How low can the lattice energy of rigid-ion ZnSiN₂ be, over all crystal structures?

Ions are modelled as classical hard spheres with central point charges: Zn²⁺ of radius 0.6 Å, Si⁴⁺ of radius 0.35 Å and N³⁻ of radius 1.45 Å. Two ions that don't overlap have the energy Z_i Z_j/r, with r in Å, so the unit is e²/(4πε₀ Å), about 14.4 eV. The radii only define a model, which needn't reproduce a real compound. Bound E₀, the infimum of the Ewald energy per formula unit over all periodic arrangements with the composition ZnSiN₂, at any density and with any cell.

Bounds are rounded outwards (lower ones down, upper ones up). Gaps come from the printed bounds.

Onsager spreads each charge over its ion's surface. By Newton's theorem no pair energy changes, and the total with the self-energies Z²/(2R) is a nonnegative field energy. So E₀ ≥ −(4/0.6 + 16/0.35 + 18/1.45)/2 ≈ −(6.6667 + 45.7143 + 12.4138)/2 ≥ −32.4. Shells of like sign may overlap, since that only lowers their repulsion. So the cations' shells can grow by δ if the anions' shrink by δ. The best δ solves 4/(0.6 + δ)² + 16/(0.35 + δ)² = 18/(1.45 − δ)², and δ = 0.56 gives E₀ ≥ −(4/1.16 + 16/0.91 + 18/0.89)/2 ≈ −(3.4483 + 17.5824 + 20.2247)/2 ≥ −20.63.

The contact distances are Zn–Zn 1.2, Zn–Si 0.95, Zn–N 2.05, Si–Si 0.7, Si–N 1.8, N–N 2.9, and the radius ratios are 0.41 and 0.24. Each structure type (or its antitype) below has its free parameters tuned within a range and is shrunk until ions touch. Only the nearest shells are listed.
type | N around Zn | N around Si | touching, to 0.5% | volume (Å³) | E, at most
chalcopyrite (c/a = 1.89) | 4 at 2.05, 8 at 3.52–3.53 | 4 at 1.80, 8 at 3.65–3.66 | Zn–N, Si–N, N–N | 43.5 | −16.435
γ-LiFeO₂ (c/a = 2) | 6 at 2.05, 8 at 3.55 | 6 at 2.05, 8 at 3.55 | Zn–N, N–N | 34.5 | −15.904
α-NaFeO₂ (c/a = 4.9) | 6 at 2.05, 8 at 3.55 | 6 at 2.05, 8 at 3.55 | Zn–N, N–N | 34.5 | −15.765
The first is I-42d with a = 4.511 and c/a = 1.893, Zn at (0, 0, 0), Si at (0, 0, 1/2), N at (0.298, 1/4, 1/8).
The chalcopyrite type lies 4.195 above the better smearing bound. No shells overlap in it, so all of that is field energy.

More generally, replace each pair energy by a smooth h_ij(r) that is no larger beyond contact. If the matrix of Fourier transforms ĥ_ij(k) is positive semidefinite, the sum of h over all pairs and self-pairs is a sum of squares over k, so E₀ ≥ −[h_ZnZn(0) + h_SiSi(0) + 2h_NN(0)]/2. A semidefinite program takes h_ij as a Gaussian-smoothed pair energy plus a polynomial in r² times a Gaussian, and interval arithmetic verifies it. Its dual is the relaxed optimum, a set of neighbour shells (uncertified, and counted only above 0.02 neighbours) that no crystal need have. Gaps are relative to the best lattice energy found.
method | N touching Zn | N touching Si | h_ZnZn(0), h_SiSi(0), h_NN(0) | lower bound | gap | seconds (per Gaussian width)
ionic radii | – | – | 6.667, 45.714, 6.207 | −32.4 | 97% | –
shifted radii | – | – | 3.448, 17.582, 10.112 | −20.63 | 26% | –
degree 3 | 3.48 | 6.18 | 2.804, 13.038, 9.871 | −17.80 | 8.3% | 1.0
degree 7 | 2.71 | 5.67 | 2.643, 12.650, 9.630 | −17.277 | 5.1% | 1.6
degree 15 | 2.67 | 5.61 | 2.645, 12.659, 9.579 | −17.231 | 4.8% | 3.0
degree 23 | 2.67 | 5.61 | 2.6443, 12.6576, 9.5781 | −17.230 | 4.8% | 7.0
So −17.230 ≤ E₀ ≤ −16.435.

nearest shells | relaxed optimum | chalcopyrite type
Zn around Zn | 7.82 at 3.34, 1.37 at 4.07 | 4 at 3.11, 4 at 4.51
Si around Zn | 1.75 at 3.11, 0.29 at 3.79 | 4 at 3.11, 4 at 3.19
N around Zn | 2.67 at 2.05, 6.15 at 3.73 | 4 at 2.05, 8 at 3.52–3.53
Si around Si | 10 at 2.88, 3.89 at 3.50 | 4 at 3.11, 4 at 4.51
N around Si | 5.61 at 1.80, 16.9 at 3.48 | 4 at 1.80, 8 at 3.65–3.66
N around N | 13 at 2.90, 10.9 at 4.45 | 2 at 2.90, 4 at 2.96
Without the hard cores between like charges, the bound falls to −18.41, and the optimum has N–N pairs at 2.33.